Testing the harmonic approximation for a quadratic-plus-quartic potential in three dimensions

(a) A particle in three dimensions has H = −∇² + V with V = r⁴ + r²/4 (ħ²/2m = 1). E₀ is its lowest energy. Let C be the estimate of E₀ from the harmonic approximation at the minimum of V. Prove or refute the claim E₀ ≥ C.
(b) As in (a), with V = 9r⁴ + r²/4.

Bounds are rounded outwards (lower ones down, upper ones up). Gaps and percentages come from the rounded numbers as printed.

(a) The ground state has no node, so work among radial states. Here ∇²ψ = ψ″ + 2ψ′/r, with weight r².

V is least at r = 0, where V ≈ (1/4)r², a 3-dimensional oscillator. So C = 3(1/2) = 3/2 = 1.5.

For real W(r), integrating ‖ψ′ + Wψ‖² by parts gives H = A†A + U, with A = d/dr + W and U = V + div W − W², where div W = W′ + 2W/r (it is enough to treat ψ that vanish near r = 0). As A†A ≥ 0, E₀ ≥ inf U, and a number lies under U if the difference can be written with no negative term. With W = ar, U = r⁴ + (1/4 − a²)r² + 3a, and inf U is largest near a = 1.50. For W = 3r/2,
  div W = 9/2 and W² = 9r²/4
  U = r⁴ − 2r² + 9/2
  U − 7/2 = r⁴ − 2r² + 1 = (r² − 1)² ≥ 0
so E₀ ≥ 7/2 = 3.5. That exceeds C, so the claim is true here.

Upper bound. The mean energy of any trial state is at least E₀. The state ψ = e^(−ar²/2) has ⟨rⁿ⁺²⟩/⟨rⁿ⟩ = (n + 3)/(2a), and kinetic energy 3a/2. So ⟨H⟩ = 3a/2 + 15/(4a²) + 3/(8a), which has a minimum near a = 1.76, and a = 5/3 gives E₀ ≤ 5/2 + 27/20 + 9/40 = 163/40 = 4.075.

A more flexible state does better. Take ψ = (1 + 2r²/3)φ with φ = e^(−5r²/4), so that ψ′/φ = −5r³/3 − 7r/6. Averaging over the normalized φ², ⟨rⁿ⁺²⟩/⟨rⁿ⟩ = (n + 3)/5, so ⟨r²⟩ = 3/5, ⟨r⁴⟩ = 3/5, ⟨r⁶⟩ = 21/25 and ⟨r⁸⟩ = 189/125. Then
  norm = ⟨4r⁴/9 + 4r²/3 + 1⟩ = 4/15 + 4/5 + 1 = 31/15
  kinetic = ⟨25r⁶/9 + 35r⁴/9 + 49r²/36⟩ = 7/3 + 7/3 + 49/60 = 329/60
  potential = ⟨4r⁸/9 + 13r⁶/9 + 4r⁴/3 + r²/4⟩ = 84/125 + 91/75 + 4/5 + 3/20 = 4253/1500
and E₀ ≤ (329/60 + 4253/1500)/(31/15) = 6239/1550 < 4.0252.

So 3.5000 ≤ E₀ ≤ 4.0252, a gap of 13% of the zero-point energy. Numerically (uncertified) E₀ ≈ 4.02157. On the same scale the lower bound misses it by 13%, and the upper bounds 4.0750 and 4.0252 by 1.3% and 0.090%. C = 1.5 lies below the numerical E₀ by 63% of that scale.

(b) V is least at r = 0, where V ≈ (1/4)r², a 3-dimensional oscillator. So C = 3(1/2) = 3/2 = 1.5.

With W = ar, U = 9r⁴ + (1/4 − a²)r² + 3a, and inf U is largest near a = 3.03. For W = 3r,
  div W = 9 and W² = 9r²
  U = 9r⁴ − 35r²/4 + 9
  U − 27/4 = 9r⁴ − 35r²/4 + 9/4 = 9(r² − 1/2)² + r²/4 ≥ 0
so E₀ ≥ 27/4 = 6.75. That exceeds C, so the claim is true here.

Upper bound. The state ψ = e^(−ar²/2) has ⟨rⁿ⁺²⟩/⟨rⁿ⟩ = (n + 3)/(2a), and kinetic energy 3a/2. So ⟨H⟩ = 3a/2 + 135/(4a²) + 3/(8a), which has a minimum near a = 3.58, and a = 7/2 gives E₀ ≤ 21/4 + 135/49 + 3/28 = 795/98 < 8.113.

A more flexible state does better. Take ψ = (1 + 3r²/2)φ with φ = e^(−21r²/8), so that ψ′/φ = −63r³/8 − 9r/4. Averaging over the normalized φ², ⟨rⁿ⁺²⟩/⟨rⁿ⟩ = 2(n + 3)/21, so ⟨r²⟩ = 2/7, ⟨r⁴⟩ = 20/147, ⟨r⁶⟩ = 40/441 and ⟨r⁸⟩ = 80/1029. Then
  norm = ⟨9r⁴/4 + 3r² + 1⟩ = 15/49 + 6/7 + 1 = 106/49
  kinetic = ⟨3969r⁶/64 + 567r⁴/16 + 81r²/16⟩ = 45/8 + 135/28 + 81/56 = 333/28
  potential = ⟨81r⁸/4 + 441r⁶/16 + 39r⁴/4 + r²/4⟩ = 540/343 + 5/2 + 65/49 + 1/14 = 1877/343
and E₀ ≤ (333/28 + 1877/343)/(106/49) = 23825/2968 < 8.028.

So 6.750 ≤ E₀ ≤ 8.028, a gap of 16% of the zero-point energy. Numerically (uncertified) E₀ ≈ 8.0116. On the same scale the lower bound misses it by 16%, and the upper bounds 8.113 and 8.028 by 1.3% and 0.20%. C = 1.5 lies below the numerical E₀ by 81% of that scale.